Bottom of the lowest band, from local energies, in a body-centred orthorhombic lattice with space group Imma

A particle in the infinite continuum has H = −∇² + V, where

V = 0.8 C₁ + 0.4 C₂
C₁ = cos x cos z
C₂ = sin y sin z

The coordinates are the phases bᵢ·r of the conventional cell's reciprocal basis, so ∇² = ∂x² + 1.5∂y² + 0.5∂z², with energies in units of ħ²b₁²/2m. Reciprocal vectors G = (h, j, l) have integer entries with h + j + l even, and |G|² = h² + 1.5j² + 0.5l². Bound the least energy E₀, which is measured from V's mean.

Bounds are rounded outwards (lower ones down, upper ones up). Percentages come from the printed numbers.

Term by term V ≥ −(0.8×1 + 0.4×1) = −1.2, and subdividing the cell proves V ≥ v = −0.895. To improve on E₀ ≥ −0.895, write H = (∇ + ∇S)†·(∇ + ∇S) + ε, with S real and periodic. Here ε = V + ∇²S − |∇S|² is the local energy of exp(−S). The first term is nonnegative and annihilates exp(−S), so min ε ≤ E₀ ≤ max ε (Barta).

Build S from C₁ and C₂. Each symmetrized wave C below has −∇²C = tC, so its coefficient in ∇Cᵢ·∇Cⱼ is that in CᵢCⱼ times (tᵢ + tⱼ − t)/2.

wave | t | size at most
C₁ | 1.5 | 1
C₂ | 2 | 1
C₃ = cos 2z | 2 | 1
C₄ = cos 2x | 4 | 1
C₅ = cos x sin y sin 2z | 4.5 | 1
C₆ = cos 2x cos 2z | 6 | 1
C₇ = cos 2y | 6 | 1
C₈ = cos 2y cos 2z | 8 | 1

C₁² = 1/4 + (1/4) C₃ + (1/4) C₄ + (1/4) C₆, so |∇C₁|² = 3/8 + (1/8) C₃ − (1/8) C₄ − (3/8) C₆
C₁C₂ = (1/2) C₅, so ∇C₁·∇C₂ = −(1/4) C₅
C₂² = 1/4 − (1/4) C₃ − (1/4) C₇ + (1/4) C₈, so |∇C₂|² = 1/2 − (1/4) C₃ + (1/4) C₇ − (1/2) C₈

For S = s₁C₁ + s₂C₂, ε has mean −0.375 s₁² − 0.5 s₂², and its terms include C₁ times 0.8 − 1.5 s₁ and C₂ times 0.4 − 2 s₂.

The coefficients 8/15 and 0.2 would make ∇²S cancel V. Tuned for a term-by-term estimate, S = 0.53 C₁ + 0.2 C₂ gives
ε = −0.1253375 + 0.005 C₁ − 0.0251125 C₃ + 0.0351125 C₄ + 0.053 C₅ + 0.1053375 C₆ − 0.01 C₇ + 0.02 C₈.
The waves add up to at most 0.2536 in size, so E₀ ≥ −0.379.

Tuned for the true minimum, S = 0.42 C₁ + 0.17 C₂ gives
ε = −0.0806 + 0.17 C₁ + 0.06 C₂ − 0.014825 C₃ + 0.02205 C₄ + 0.0357 C₅ + 0.06615 C₆ − 0.007225 C₇ + 0.01445 C₈.
Subdivision proves −0.233 ≤ ε ≤ 0.19 everywhere.

Since min ε is concave in S, it can be maximized numerically, and then proved by subdivision. The listed waves join S in order of their terms' sizes in the last ε above. The shortfall is measured from the upper end of −0.121650 ≤ E₀ ≤ −0.121649, which Ritz's method and a Schur complement give in 758 fully symmetric functions (the ground state is positive, so it has that symmetry).

waves in S | rounded coefficients of C₁, C₂ | E₀ ≥ | relative shortfall | time
C₁ and C₂ | 0.42, 0.17 | −0.233 | 92% | 47 ms
+ C₅, C₆ | 0.50, 0.18 | −0.168 | 38% | 0.1 s
+ C₃, C₄, C₇, C₈ | 0.51, 0.19 | −0.138 | 13% | 0.4 s
+ 8 more from the previous row's ε | 0.52, 0.19 | −0.1249 | 2.7% | 3.3 s
+ 16 more from the previous row's ε | 0.52, 0.19 | −0.12201 | 0.30% | 0.8 s

The dual of the first row minimizes the energy over densities subject only to the uncertainty relation ⟨−∇²⟩ ≥ (9/16) ⟨C₁⟩²/⟨3/8 + (1/8) C₃ − (1/8) C₄ − (3/8) C₆⟩ and those for other mixtures of C₁ and C₂. These means are uncertified:

mean of | relaxed density | ground state
C₁ | −0.44 | −0.25
C₂ | −0.077 | −0.089
−∇² | 0.15 | 0.11

Second-order perturbation theory gives −0.8²×(1/4)/1.5 − 0.4²×(1/4)/2 ≈ −0.12667, which is provably too low, by about 4.1% of |E₀|.